An electron in a layer with an electric field and a magnetic field: Temple and Lehmann bounds

In effective atomic units, H = −½ d²/dz² + z + 0.125(z − 1.5)² acts in the 1D continuum region 0 < z < 3, with ψ = 0 on both walls. The electric force is 1, towards the left wall. A magnetic field B = 0.5 lies in the plane of the walls, and the momentum along them centres its parabola at z = 1.5. Enclose E, the lowest level.

Bounds, including intermediate ones, are rounded outwards (lower ones down, upper ones up). Gaps and percentages come from the printed numbers.

If E < ρ ≤ E₂, the second level, then (H − E)(H − ρ) ≥ 0. That gives Temple's E ≥ ⟨H⟩ − variance/(ρ − ⟨H⟩) whenever ⟨H⟩ < ρ. Since 9/32 + 0.625z + 0.125z² ≥ 9/32, and the second level without it is at least 2.193, E₂ ≥ 2.474. For a higher floor, a polynomial with one node whose local energy Hψ/ψ is proved to exceed 3.8 shows that E₂ does too. Take ρ = 3.8.

Put z = 3x and write ψ = f(x). On 0 < x < 1,
  Hf = [−16f″ + (81 + 540x + 324x²)f]/288.
The measure is dx, and f needs f(0) = 0 and f(1) = 0. The first three basis functions are
  f₁ = x − x²,  Hf₁ = 1/9 + (9/32)x + (51/32)x² − (3/4)x³ − (9/8)x⁴
  f₂ = x² − x³,  Hf₂ = −1/9 + (1/3)x + (9/32)x² + (51/32)x³ − (3/4)x⁴ − (9/8)x⁵
  f₃ = x³ − x⁴,  Hf₃ = −(1/3)x + (2/3)x² + (9/32)x³ + (51/32)x⁴ − (3/4)x⁵ − (9/8)x⁶
i, j | ⟨fᵢ, fⱼ⟩ | ⟨fᵢ, Hfⱼ⟩ | ⟨Hfᵢ, Hfⱼ⟩
1, 1 | 1/30 | 845/12096 | 928057/5806080
1, 2 | 1/60 | 4657/120960 | 1189273/11612160
2, 2 | 1/105 | 311/12096 | 1351397/15966720
1, 3 | 1/105 | 481/20160 | 1161757/15966720
2, 3 | 1/168 | 41/2304 | 17152133/255467520
3, 3 | 1/252 | 395/29568 | 32826757/553512960

Alone, f₁ has ⟨H⟩ = 4225/2016 ≈ 2.096 and variance 0.4032. Subtracting 0.4032/1.704 ≈ 0.237 gives E ≥ 1.859.
The 2×2 secular equation 193536ε² − 1165632ε + 1530617 = 0 has roots 1.9345 and 4.0884 (rounded up), so E ≤ 1.9345. Lehmann's vector, which maximizes the Temple bound, is near
  f = 2f₁ − f₂ = 2x − 3x² + x³,
  Hf = 1/3 + (11/48)x + (93/32)x² − (99/32)x³ − (3/2)x⁴ + (9/8)x⁵,
with ⟨H⟩ = 3047/1536 ≈ 1.9837 and variance 0.1906. Subtracting 0.1906/1.816 ≈ 0.1050 gives E ≥ 1.878.
The 3×3 secular equation ε³ − 13.30271ε² + 51.26857ε − 56.62958 ≈ 0 has roots 1.9340, 3.9437 and 7.4252 (rounded up), so E ≤ 1.9340. Lehmann's vector is near
  f = 3f₁ + 3f₂ − 4f₃ = 3x − 7x³ + 4x⁴,
  Hf = (305/96)x + (71/24)x² + (45/32)x³ − 12x⁴ − (3/8)x⁵ + (9/2)x⁶,
with ⟨H⟩ = 170127/83776 ≈ 2.0307 and variance 0.2043. Subtracting 0.2043/1.769 ≈ 0.1155 gives E ≥ 1.915.

More polynomials close the gap, which is given relative to Δ = E₂ − E ≈ 1.89:
functions | Ritz upper | Temple with Ritz's vector | Lehmann lower | gap/Δ | seconds
1 | 2.10 | 1.85 | 1.85 | 0.13 | 0.002
2 | 1.935 | 1.822 | 1.879 | 0.030 | 0.003
3 | 1.934 | 1.829 | 1.917 | 0.0090 | 0.004
4 | 1.92371 | 1.91648 | 1.92304 | 3.5e-4 | 0.005
6 | 1.923235 | 1.922876 | 1.923155 | 4.2e-5 | 0.008
8 | 1.92322699 | 1.92322580 | 1.92322656 | 2.3e-7 | 0.01
11 | 1.923226969670 | 1.923226969452 | 1.923226969607 | 3.3e-11 | 0.02

The lower bound that each floor gives, with three functions:
floor | ρ | Lehmann
potential's minimum | 2.474 | 1.7188
local energy | 3.8 | 1.9171
At ρ = 3.8, raising the lower bound from 1.917 to 1.923226969607 closes 37% of the 3-function gap.

The lowest level of H + gz is concave in g, with slope ⟨z⟩. Local-energy bounds put it above 1.935128 at g = 0.01, above 1.911299 at g = −0.01 and below 1.923227 at g = 0. The two chords give 1.1901 ≤ ⟨z⟩ ≤ 1.1928.